Three-index conditions on a few orbitals: CHNO₃ (SMILES O=C[N+](=O)[O-]), (10e, 9o)

The model geometry is planar Cs, with these bond lengths in Å: C–O1 1.18; C–N 1.53; N–O2 1.21; N–O3 1.20; C–H 1.10. Angles: O1–C–N 121°, O2–N–C 115°, O3–N–C 117°, H–C–N 110°. Dihedral: O1–C–N–O2 180°. H is the Coulomb Hamiltonian of 10 electrons in the 9 natural orbitals of a ¹A′ CASSCF/cc-pVDZ solution, with 14 inner orbitals (14 a′) kept full. This finite model is defined by its integrals in double precision, and its lower bounds say nothing about the continuum.

Orbitals (Cs labels; main atomic weights):
1 (a′): σ(N–O); O3 2p 30%, O2 2p 25%, N 2p 21%
2 (a″): π(N–O); N 2p 57%, O2 2p 22%
3 (a′): σ(N–O); N 2p 37%, O2 2p 33%
4 (a″): π(C–O1); O1 2p 61%, C 2p 37%
5 (a″): nonbonding π; O3 2p 51%, O2 2p 48%
6 (a″): π*(N–O); N 2p 34%, O3 2p 26%, O2 2p 25%
7 (a″): π*(C–O1, C–N); C 2p 53%, O1 2p 30%
8 (a′): σ*(N–O); N 2s 32%, O2 2p 21%, O3 2p 18%
9 (a′): σ*(N–O); N 2p 44%, O3 2p 19%, O2 2p 16%

The determinant Φ with occupations |222220000⟩ lies at −317.3552 hartree. E is H's lowest singlet eigenvalue, in millihartree (mEh) from there, and −E will be called the correlation energy. On which orbitals must T1 and T2′ be imposed to mend the DQG lower bound?

Energy bounds are rounded outwards (lower ones down, upper ones up). The gaps and percentages that follow come from the printed numbers.

⟨H⟩ is linear in the one- and two-electron density matrices (the moments), so its minimum under conditions that every state obeys is a lower bound, here certified in interval arithmetic. The minimizing moments are called the optimum. With annihilators a, occupations n = a†a and their total N, ⟨B†B⟩ ≥ 0 for any linear combination B of monomials aa (D), a†a† (Q) or a†a (G). For aaa (T1) or a†aa (T2), the three-electron terms cancel in ⟨B†B + BB†⟩ ≥ 0. T2′ is ⟨B†B + CC†⟩ ≥ 0, where C is of type a†aa and B adds single annihilators to it. The moments are spin-invariant, and obey the sum rules ⟨X(N − 10)⟩ = ⟨XS_z⟩ = 0 for X = 1 or a†a.

Full CI (2,676 ¹A′ functions) gives a state Ψ with the leading weights |222220000⟩ 0.881, |222202000⟩ 0.033, |222020200⟩ 0.023, |222021100⟩ 0.012, |221211010⟩ 0.0080, |211221001⟩ 0.0050 and occupations 1.979, 1.976, 1.969, 1.921, 1.906, 0.124, 0.073, 0.032, 0.021. Ψ proves E ≤ −181.536 and is numerically exact, so a lower bound's gap to that is its own slack. DQG gives E ≥ −195.83 in 0.5 s, a gap of 14.294 mEh, or 7.9% of the correlation energy.

Restricted to k orbitals, T1 and T2′ are matrices with one row for each operator, or k(2k² − k + 1) spin-adapted rows. The DQG optimum, with (uncertified) occupations 1.974, 1.966, 1.967, 1.919, 1.894, 0.141, 0.076, 0.036, 0.026, violates them by over 10⁻⁵ on 5 of the 36 pairs, 50 of the 84 triples and 119 of the 126 quadruples of orbitals. An eigenvalue is the least value of a condition's mean square over B with coefficients of norm 1. Each line below adds the conditions on one of the most violated sets to DQG, or on all sets of a size at once, as separate matrices.
orbitals | rows | lowest eigenvalue | E ≥ | DQG gap closed
{2,4} | 14 | −0.0012 | −195.83 | 0%
{5,8} | 14 | −0.0010 | −195.83 | 0%
{4,6,7} | 48 | −0.0046 | −195.44 | 2.7%
{2,4,6} | 48 | −0.0033 | −195.76 | 0.5%
{2,3,6} | 48 | −0.0031 | −195.77 | 0.4%
{1,4,6,7} | 116 | −0.015 | −195.38 | 3.1%
{4,6,7,8} | 116 | −0.010 | −195.37 | 3.2%
{2,5,6,7} | 116 | −0.0067 | −195.32 | 3.6%
{2,5,8,9} | 116 | −0.0062 | −195.38 | 3.1%
all pairs | 504 | – | −195.82 | 0.1%
all triples | 4032 | – | −194.92 | 6.4%

Now grow the best of those quadruples, 2 [π(N–O)], 5 [nonbonding π], 6 [π*(N–O)] and 7 [π*(C–O1, C–N)], by adding each time the orbital that exposes the lowest eigenvalue. The DQG optimum violates T1 on the set. Take B₁ = a₅↓a₅↑a₂↑, B₂ = a₆↓a₆↑a₂↑ and B₃ = a₇↑a₆↓a₂↑ (braces are anticommutators).
rounded mean of | Ψ | DQG
{B₁†, B₁} = n₂↑n₅↑n₅↓ + (1−n₂↑)(1−n₅↑)(1−n₅↓) = 1 − n₂↑ − n₅↑ − n₅↓ + n₂↑n₅↑ + n₂↑n₅↓ + n₅↑n₅↓ | 0.935 | 0.935
{B₂†, B₂} = n₂↑n₆↑n₆↓ + (1−n₂↑)(1−n₆↑)(1−n₆↓) | 0.040 | 0.038
{B₃†, B₃} = n₂↑n₆↓n₇↑ + (1−n₂↑)(1−n₆↓)(1−n₇↑) | 0.016 | 0.013
{B₁†, B₂} = [n₂↑ + (1−n₂↑)]a†₅↑a†₅↓a₆↓a₆↑ = a†₅↑a†₅↓a₆↓a₆↑ | −0.179 | −0.191
{B₁†, B₃} = [n₂↑ + (1−n₂↑)]a†₅↑a†₅↓a₇↑a₆↓ = a†₅↑a†₅↓a₇↑a₆↓ | 0.046 | 0.051
{B₂†, B₃} = −[n₂↑n₆↓ − (1−n₂↑)(1−n₆↓)]a†₆↑a₇↑ = (1 − n₂↑ − n₆↓)a†₆↑a₇↑ | −0.003 | −0.002
For B = B₁ + 4B₂ − 2B₃, the last column gives ⟨B†B + BB†⟩ = 0.935 + 16×0.038 + 4×0.013 − 8×0.191 − 4×0.051 + 16×0.002 = −0.105, against 0.071 in Ψ.
The DQG optimum violates T2′ on the set. Take B₁ = a†₅↓a₅↑a₂↑ and B₂ = a†₅↓a₆↑a₅↑.
rounded mean of | Ψ | DQG
{B₁†, B₁} = n₂↑n₅↑(1−n₅↓) + (1−n₂↑)(1−n₅↑)n₅↓ = n₅↓ + n₂↑n₅↑ − n₂↑n₅↓ − n₅↑n₅↓ | 0.0061 | 0.0044
{B₂†, B₂} = n₅↑(1−n₅↓)n₆↑ + (1−n₅↑)n₅↓(1−n₆↑) | 0.0016 | 0.0005
{B₁†, B₂} = −[n₅↑(1−n₅↓) − (1−n₅↑)n₅↓]a†₂↑a₆↑ = −(n₅↑ − n₅↓)a†₂↑a₆↑ | 0.0016 | 0.0043
In the last column the cross term's size exceeds the Cauchy–Schwarz limit √(0.0044×0.0005) = 0.0015. For B = B₁ − B₂, ⟨B†B + BB†⟩ = 0.0044 + 0.0005 − 2×0.0043 = −0.0037, against 0.0045 in Ψ. With 116 rows on {2,5,6,7} (0.6 s), E ≥ −195.32: 3.6% of the DQG gap is closed.

Adding orbital 1, 3, 4, 8 or 9 would expose an eigenvalue of −0.0028, −0.0028, −0.0068, −0.0024 or −0.00063, so 4 [π(C–O1)] is next. The previous optimum violates T1 on the enlarged set. For B = a₇↑a₅↑a₄↑, {B†, B} = n₄↑n₅↑n₇↑ + (1−n₄↑)(1−n₅↑)(1−n₇↑) = 1 − n₄↑ − n₅↑ − n₇↑ + n₄↑n₅↑ + n₄↑n₇↑ + n₅↑n₇↑ has the mean 0.0018 in Ψ, but −0.0013 in that optimum.
The previous optimum violates T2′ on the enlarged set. Take B₁ = a†₆↓a₆↑a₄↑, B₂ = a†₆↓a₇↑a₄↑ and B₃ = a†₄↓a₇↑a₄↑.
rounded mean of | Ψ | optimum
{B₁†, B₁} = n₄↑n₆↑(1−n₆↓) + (1−n₄↑)(1−n₆↑)n₆↓ = n₆↓ + n₄↑n₆↑ − n₄↑n₆↓ − n₆↑n₆↓ | 0.0193 | 0.0162
{B₂†, B₂} = n₄↑(1−n₆↓)n₇↑ + (1−n₄↑)n₆↓(1−n₇↑) | 0.0035 | 0.0016
{B₃†, B₃} = n₄↑(1−n₄↓)n₇↑ + (1−n₄↑)n₄↓(1−n₇↑) | 0.0002 | 0.0005
{B₁†, B₂} = [n₄↑(1−n₆↓) − (1−n₄↑)n₆↓]a†₆↑a₇↑ = (n₄↑ − n₆↓)a†₆↑a₇↑ | 0.0077 | 0.0055
{B₁†, B₃} = −[n₄↑ + (1−n₄↑)]a†₄↓a†₆↑a₇↑a₆↓ = −a†₄↓a†₆↑a₇↑a₆↓ | 0.0003 | 0.0013
{B₂†, B₃} = −[n₄↑n₇↑ − (1−n₄↑)(1−n₇↑)]a†₄↓a₆↓ = (1 − n₄↑ − n₇↑)a†₄↓a₆↓ | 0.0001 | −0.0012
For B = B₁ − 2B₂ − 2B₃, the last column gives ⟨B†B + BB†⟩ = 0.0162 + 4×0.0016 + 4×0.0005 − 4×0.0055 − 4×0.0013 − 8×0.0012 = −0.0122, against 0.0029 in Ψ. With 230 rows on {2,4,5,6,7} (0.9 s), E ≥ −194.50: 9.3% of the DQG gap is closed.

Adding orbital 1, 3, 8 or 9 would expose an eigenvalue of −0.015, −0.0029, −0.0098 or −0.00094, so 1 [σ(N–O)] is next. The previous optimum violates T1 on the enlarged set. Take B₁ = a₄↓a₄↑a₁↑ and B₂ = a₇↓a₇↑a₁↑.
rounded mean of | Ψ | optimum
{B₁†, B₁} = n₁↑n₄↑n₄↓ + (1−n₁↑)(1−n₄↑)(1−n₄↓) = 1 − n₁↑ − n₄↑ − n₄↓ + n₁↑n₄↑ + n₁↑n₄↓ + n₄↑n₄↓ | 0.950 | 0.964
{B₂†, B₂} = n₁↑n₇↑n₇↓ + (1−n₁↑)(1−n₇↑)(1−n₇↓) | 0.035 | 0.021
{B₁†, B₂} = [n₁↑ + (1−n₁↑)]a†₄↑a†₄↓a₇↓a₇↑ = a†₄↑a†₄↓a₇↓a₇↑ | −0.155 | −0.155
In the last column the cross term's size exceeds the Cauchy–Schwarz limit √(0.964×0.021) = 0.142. For B = B₁ + 5B₂, ⟨B†B + BB†⟩ = 0.964 + 25×0.021 − 10×0.155 = −0.061, against 0.275 in Ψ.
The previous optimum violates T2′ on the enlarged set. Take B₁ = a†₇↓a₄↑a₁↑, B₂ = a†₆↓a₄↑a₁↑ and B₃ = a†₄↓a₇↑a₁↑.
rounded mean of | Ψ | optimum
{B₁†, B₁} = n₁↑n₄↑(1−n₇↓) + (1−n₁↑)(1−n₄↑)n₇↓ = n₇↓ + n₁↑n₄↑ − n₁↑n₇↓ − n₄↑n₇↓ | 0.9464 | 0.9595
{B₂†, B₂} = n₁↑n₄↑(1−n₆↓) + (1−n₁↑)(1−n₄↑)n₆↓ | 0.9014 | 0.9030
{B₃†, B₃} = n₁↑(1−n₄↓)n₇↑ + (1−n₁↑)n₄↓(1−n₇↑) | 0.0411 | 0.0261
{B₁†, B₂} = −[n₁↑n₄↑ − (1−n₁↑)(1−n₄↑)]a†₆↓a₇↓ = (1 − n₁↑ − n₄↑)a†₆↓a₇↓ | −0.0138 | −0.0156
{B₁†, B₃} = −[n₁↑ + (1−n₁↑)]a†₄↑a†₄↓a₇↓a₇↑ = −a†₄↑a†₄↓a₇↓a₇↑ | 0.1555 | 0.1555
{B₂†, B₃} = [n₁↑ + (1−n₁↑)]a†₄↑a†₄↓a₇↑a₆↓ = a†₄↑a†₄↓a₇↑a₆↓ | −0.0760 | −0.0755
For B = 2B₁ − B₂ − 10B₃, the last column gives ⟨B†B + BB†⟩ = 4×0.9595 + 0.9030 + 100×0.0261 + 4×0.0156 − 40×0.1555 − 20×0.0755 = −0.3166, against 1.1122 in Ψ. With 402 rows on {1,2,4,5,6,7} (1 s), E ≥ −193.94: 13% of the DQG gap is closed.

Adding orbital 3, 8 or 9 would expose an eigenvalue of −0.0045, −0.0053 or −0.0015, so 8 [σ*(N–O)] is next. With 644 rows on {1,2,4,5,6,7,8} (1.8 s), E ≥ −192.91: 20% of the DQG gap is closed.

Adding orbital 3 or 9 would expose an eigenvalue of −0.0061 or −0.0052, so 3 [σ(N–O)] is next. With 968 rows on {1,2,3,4,5,6,7,8} (4.4 s), E ≥ −190.26: 39% of the DQG gap is closed.

Orbital 9 [σ*(N–O)] comes last. With 1,386 rows on {1,2,3,4,5,6,7,8,9} (12 s), E ≥ −182.298: 95% of the DQG gap is closed, and 0.762 mEh (0.42% of the correlation energy) is left.